Two-dimensional He⁺, 3.6 bohr off the centre of a cavity of radius 4, odd in x: a lower bound from the local energy, built term by term

An electron moves in the xz plane at distance a from a nucleus A of charge 2, fixed on the z axis at z = −1.8. Its distance from the point B on that axis at z = 1.8 is b, and a hard wall confines it to b ≤ 4. E is the lowest level that is odd in x. In atomic units
  H = −∇²/2 + V, with V = −2/a.
A large variational calculation gives E ≈ −0.220261 (computed). The task is to prove a lower bound without a basis set.

The configurations are |a − b| ≤ 3.6 ≤ a + b with b ≤ 4. Let c = (a² + b² − 12.96)/(2ab), the cosine of the angle between the directions to A and B. The lowest state is unique and has no nodes beyond those that its symmetry forces, so it is χ times a function of a and b, where χ = x. As ∇²χ = 0, ∇²(χf) = χΔf, where Δf = ∇²f + 2∇χ·∇f/χ. Then
  |∇a|² = 1, |∇b|² = 1, ∇a·∇b = c, Δa = 3/a, Δb = 3/b.

The local energy of φ = χ exp(−S) is
  W = Hφ/φ = V + ΔS/2 − |∇S|²/2.
For any state ψ of this form, integration by parts gives ⟨ψ|H − W|ψ⟩ = ∫|∇ψ − ψ∇φ/φ|²/2 ≥ 0, so E ≥ inf W (Barta's inequality). Here S must be finite inside the region. It may have cusps, but no kink across a line, which would add a delta function to W. W is concave in the coefficients of S, so optimizing them is a convex problem with one constraint for each configuration, and only a few constraints are active. Adding a multiple of f to S changes W at the rate Δf/2 − ∇S·∇f. It can raise the best bound by at most its coefficient times the sum of these rates, weighted by the active constraints' Lagrange multipliers. Limits are for ε → 0⁺. Where W diverges, the constraint is that its leading coefficient is not negative, and the rates are those of that coefficient. The rates use the printed coefficients. Multipliers and optimized values are only computed. The multipliers add up to 1, apart from those where W diverges, and negligible ones are left out. “Proved” means that W ≥ the bound, with its denominators cleared, was verified rigorously for all configurations by Bernstein subdivision. Proved bounds are rounded down, and the gaps and their percentages come from the bounds and E as printed.

Start with S = αa + β ln(16 − b²), for which
  W = (3α − 4)/(2a) − α²/2 − 4β/(16 − b²) + 2αβbc/(16 − b²) − 2(β² + β)b²/(16 − b²)².
With β = 0 and α = 1.34, E ≥ −0.9 is proved, which leaves a gap of 0.68 to the computed E.
At the optimum, the active constraints are:
  (1) a = 5.6, b = 2 (on the axis, on the side of B): W = −α²/2 + αβ/3 − β²/18 + 15α/56 − 7β/18 − 5/14, multiplier 0.992
  (2) a = 0.2, b = 3.8 (on the axis, on the side of A): multiplier 0.008
  (3) a = ε, b = 3.6 + ε (at A): εW → 3α/2 − 2, multiplier 0.67
Constraint (1) lies on a = 3.6 + b, where
  W = −4β/(16 − b²) − 2βb²/(16 − b²)² + 5(3α − 4)/(2(18 + 5b)) − (α − 2βb/(16 − b²))²/2.

Each new term comes from a scan of simple ones, with constants sized from the variational wave function. Every candidate in turn is added, with all the coefficients roughly optimized, and one is picked by how much of the gap it closes, with a penalty for a long Δf. The other candidates shown are sampled afterwards, favouring those that gain, but leaving out any that beat it or nearly tie. Pairs of the candidates shown are tried too, though some may be skipped. A pair is kept only if it looks clearly better than those tried that include the term picked and have no tiny coefficient. The search also tries dropping a term that it added earlier, or changing any constant in it. These tries are reported only when they are adopted.

Round 1. About 35 candidates are tried for a term γf, including these:
  f = a³, Δf = 15a.
  f = a²/(1 + a), Δf = 8/(1 + a) − 7a/(1 + a)² + 2a²/(1 + a)³.
  f = b⁴/(1 + a), Δf = 24b²/(1 + a) − 3b⁴/(a(1 + a)²) − 8b³c/(1 + a)² + 2b⁴/(1 + a)³.
  f = ln(16 + a² − b²), Δf = −1296/(25(16 + a² − b²)²).
  f = b³, Δf = 15b.
With all the coefficients optimized again:
  f | rates at (1), (2), (3) | weighted sum | best γ | bound
  a³ | −84, 1.3, 0 | −83 | −0.019 | −0.60
  a²/(1 + a) | −1.0, 2.5, 0 | −0.97 | −1.3 | −0.45
  b⁴/(1 + a) | 0.49, −1000, −250 | −180 | −0.0026 | −0.63
  ln(16 + a² − b²) | −0.24, −4.1, 0 | −0.27 | −0.29 | −0.86
  b³ | −1.1, −30, 0 | −1.3 | no gain (meaning under about 1% of what is left to gain)
Keep a²/(1 + a), so that S = αa + β ln(16 − b²) + γa²/(1 + a).
With γ = −1.3, β = −0.64 and α = 2.1, E ≥ −0.46 is proved, which leaves a gap of 0.24.
At the optimum, the active constraints are:
  (1) a = 1.63, b = 1.97 (between A and B): multiplier 0.79
  (2) a = 6.6, b = 3 (on the axis, on the side of B): multiplier 0.17
  (3) a = 0.22, b = 3.82 (on the axis, on the side of A): multiplier 0.04
Constraint (1) lies on a = 1.8 + 0.5ℓ, b = 1.8 − 0.5ℓ for some ℓ, where
  W = 4γ/(2.8 + 0.5ℓ) − 7γ(18 + 5ℓ)/(20(2.8 + 0.5ℓ)²) + γ(18 + 5ℓ)²/(100(2.8 + 0.5ℓ)³) + 5(3α − 4)/(18 + 5ℓ) − 400β/((22 + 5ℓ)(58 − 5ℓ)) − 200β(18 − 5ℓ)²/((22 + 5ℓ)²(58 − 5ℓ)²) − (α + 0.2γ(18 + 5ℓ)/(2.8 + 0.5ℓ) − 0.01γ(18 + 5ℓ)²/(2.8 + 0.5ℓ)² + 20β(18 − 5ℓ)/((22 + 5ℓ)(58 − 5ℓ)))²/2.

Round 2. About 35 candidates are tried for a term δf, including these:
  f = b²/(10 + a), Δf = 8/(10 + a) − 3b²/(a(10 + a)²) − 4bc/(10 + a)² + 2b²/(10 + a)³.
  f = a²/(10 + a), Δf = 8/(10 + a) − 7a/(10 + a)² + 2a²/(10 + a)³.
  f = ab², Δf = 8a + 3b²/a + 4bc.
  f = b², Δf = 8.
  f = b⁴/(1 + a).
  f = a(a² − b²), Δf = 7a − 3b²/a − 4bc.
  f = a²/(20 + a²), Δf = 3200/(20 + a²)³.
With all the coefficients optimized again:
  f | rates at (1), (2), (3) | weighted sum | best δ | bound
  b²/(10 + a) | 0.64, −0.24, −3.7 | 0.32 | 0.21 | −0.409
  a²/(10 + a) | 0.10, −0.71, 0.16 | −0.035 | no gain
  ab² | 8.1, −32, 24 | 1.9 | no gain
  b² | 7.1, −4.2, −35 | 3.5 | 0.019 | −0.411
  b⁴/(1 + a) | 32, −5.4, −1100 | −20 | −0.0012 | −0.433
  a(a² − b²) | −2.1, −97, −23 | −19 | −0.011 | −0.392
  a²/(20 + a²) | 0.039, −0.083, 0.086 | 0.020 | 0.47 | −0.442
Keep a(a² − b²), so that S = αa + β ln(16 − b²) + γa²/(1 + a) + δa(a² − b²).
With δ = −0.01, γ = −0.8, β = −0.65 and α = 1.72, E ≥ −0.397 is proved, which leaves a gap of 0.18.
At the optimum, the active constraints are:
  (1) a = 2.06, b = 2.59 (on the side of A): multiplier 0.96
  (2) a = 0.21, b = 3.81 (on the axis, on the side of A): multiplier 0.04

Round 3. About 30 candidates are tried for a term ηf, including these:
  f = b, Δf = 3/b. It makes εW → 3η/2 at a = 3.6 + ε, b = ε, so η ≥ 0.
  f = a²/(10 + a).
  f = a/(19 − b²), Δf = 3/(a(19 − b²)) + 8a/(19 − b²)² + 4bc/(19 − b²)² + 8ab²/(19 − b²)³.
  f = a²b², Δf = 8a² + 8b² + 8abc.
  f = b⁴/(1 + a).
  f = ln(16 + a² − b²).
  f = a²/(3 + a²), Δf = 72/(3 + a²)³.
With all the coefficients optimized again:
  f | rates at (1), (2) | weighted sum | best η | bound
  b | 0.29, −4.6 | 0.094 | 0.087 | −0.387
  a²/(10 + a) | 0.017, 0.18 | 0.024 | 0.83 | −0.375
  a/(19 − b²) | 0.047, 0.65 | 0.071 | 0.56 | −0.354
  a²b² | 9.7, 30 | 11 | 0.00080 | −0.385
  b⁴/(1 + a) | 23, −1100 | −22 | −0.0028 | −0.338
  ln(16 + a² − b²) | −0.29, 12 | 0.20 | 0.25 | −0.348
  a²/(3 + a²) | −0.11, 0.60 | −0.082 | −0.41 | −0.375
Keep b⁴/(1 + a), so that S = αa + β ln(16 − b²) + γa²/(1 + a) + δa(a² − b²) + ηb⁴/(1 + a).
With η = −0.003, δ = −0.008, γ = −0.02, β = −0.89 and α = 0.97, E ≥ −0.343 is proved, which leaves a gap of 0.12.
At the optimum, the active constraints are:
  (1) a = 3.08, b = 2.82 (on the side of B): multiplier 0.63
  (2) a = 1.05, b = 2.55 (between A and B): multiplier 0.34
  (3) a = 0.23, b = 3.83 (on the axis, on the side of A): multiplier 0.03

Round 4. The term a²/(1 + a) now adds little, as the others alone can reach −0.338.
Drop it, so that S = αa + β ln(16 − b²) + δa(a² − b²) + ηb⁴/(1 + a).
With η = −0.003, δ = −0.008, β = −0.89 and α = 0.96, E ≥ −0.342 is proved, which leaves a gap of 0.12.
At the optimum, the active constraints are:
  (1) a = 3.11, b = 2.85 (on the side of B): multiplier 0.64
  (2) a = 1, b = 2.6 (between A and B): multiplier 0.33
  (3) a = 0.22, b = 3.82 (on the axis, on the side of A): multiplier 0.03

Round 5. About 35 candidates are tried for a term γf, including these:
  f = b⁴/(3 + a), Δf = 24b²/(3 + a) − 3b⁴/(a(3 + a)²) − 8b³c/(3 + a)² + 2b⁴/(3 + a)³.
  f = b²/(1 + a), Δf = 8/(1 + a) − 3b²/(a(1 + a)²) − 4bc/(1 + a)² + 2b²/(1 + a)³.
  f = ln(20 + a²), Δf = 8/(20 + a²) − 4a²/(20 + a²)².
  f = a²/(10 + a).
The rates are left out, because not all their weighted sums are reliable.
With all the coefficients optimized again:
  f | best γ | bound
  b⁴/(3 + a) | 0.0094 | −0.324
  b²/(1 + a) | 0.011 | −0.336
  ln(20 + a²) | −0.28 | −0.336
  a²/(10 + a) | −0.097 | −0.337
Keep b⁴/(3 + a), so that S = αa + β ln(16 − b²) + δa(a² − b²) + ηb⁴/(1 + a) + γb⁴/(3 + a).
With γ = 0.01, η = −0.005, δ = −0.007, β = −0.76 and α = 0.92, E ≥ −0.326 is proved, which leaves a gap of 0.11.
At the optimum, the active constraints are:
  (1) a = 3.49, b = 3.15 (on the side of B): multiplier 0.7
  (2) a = 0.72, b = 2.88 (between A and B): multiplier 0.28
  (3) a = 0.21, b = 3.81 (on the axis, on the side of A): multiplier 0.02

Round 6. About 30 candidates are tried for a term ζf, including these:
  f = b⁴, Δf = 24b².
  f = ln(19 − b²), Δf = −8/(19 − b²) − 4b²/(19 − b²)².
  f = ln(20 + a²).
  f = a/(46 − b²), Δf = 3/(a(46 − b²)) + 8a/(46 − b²)² + 4bc/(46 − b²)² + 8ab²/(46 − b²)³.
  f = a²/(3 + a²).
  f = a/(20 + b²), Δf = 3/(a(20 + b²)) − 8a/(20 + b²)² − 4bc/(20 + b²)² + 8ab²/(20 + b²)³.
With all the coefficients optimized again:
  f | rates at (1), (2), (3) | weighted sum | best ζ | bound
  b⁴ | −43.5, 143, −982 | −10 | −0.0028 | −0.313
  ln(19 − b²) | 0.22, −0.76, 6.5 | 0.071 | 0.15 | −0.316
  ln(20 + a²) | −0.15, 0.16, 0.090 | −0.058 | −0.58 | −0.305
  a/(46 − b²) | −0.026, 0.043, 0.061 | −0.0049 | −4.5 | −0.310
  a²/(3 + a²) | −0.094, 0.67, 0.57 | 0.13 | 0.27 | −0.300
  a/(20 + b²) | −0.0054, 0.060, 0.056 | 0.014 | 1.2 | −0.312
Keep a²/(3 + a²), so that S = αa + β ln(16 − b²) + δa(a² − b²) + ηb⁴/(1 + a) + γb⁴/(3 + a) + ζa²/(3 + a²).
With ζ = 0.3, γ = 0.015, η = −0.008, δ = −0.006, β = −0.839 and α = 0.81, E ≥ −0.304 is proved, which leaves a gap of 0.084.
At the optimum, the active constraints are:
  (1) a = 2.065, b = 1.535 (between A and B): multiplier 0.68
  (2) a = 3.65, b = 3.26 (on the side of B): multiplier 0.22
  (3) a = 0.8, b = 2.8 (between A and B): multiplier 0.09
  (4) a = 0.26, b = 3.86 (on the axis, on the side of A): multiplier 0.01

Round 7. About 30 candidates are tried for a term κf, including these:
  f = b²/(10 + a).
  f = a³.
  f = b².
  f = ln(20 + a²).
  f = b. It makes εW → 3κ/2 at a = 3.6 + ε, b = ε, so κ ≥ 0.
With all the coefficients optimized again:
  f | rates at (1), (2), (3), (4) | weighted sum | best κ | bound
  b²/(10 + a) | 0.50, −0.41, 0.58, −4.9 | 0.25 | 0.12 | −0.278
  a³ | 8.0, −22, 5.1, 0.48 | 1.1 | no gain
  b² | 5.8, −6.0, 6.7, −52 | 2.7 | 0.010 | −0.280
  ln(20 + a²) | 0.050, −0.17, 0.15, 0.011 | 0.010 | 0.58 | −0.298
  b | 1.6, −1.1, 1.0, −6.9 | 0.87 | 0.036 | −0.277
Keep b, so that S = αa + β ln(16 − b²) + δa(a² − b²) + ηb⁴/(1 + a) + γb⁴/(3 + a) + ζa²/(3 + a²) + κb.
With κ = 0.037, ζ = 0.6, γ = 0.02, η = −0.0096, δ = −0.0023, β = −0.81 and α = 0.7, E ≥ −0.279 is proved, which leaves a gap of 0.059.

In all, S = 0.7a − 0.81 ln(16 − b²) − 0.0023a(a² − b²) − 0.0096b⁴/(1 + a) + 0.02b⁴/(3 + a) + 0.6a²/(3 + a²) + 0.037b
gives E ≥ −0.279. The gap is 8.6% of the first one. Optimized, all the terms give −0.277, and leaving out one that was added earlier would give:
  without a(a² − b²): −0.299
  without b⁴/(1 + a): −0.375
  without b⁴/(3 + a): −0.325
  without a²/(3 + a²): −0.324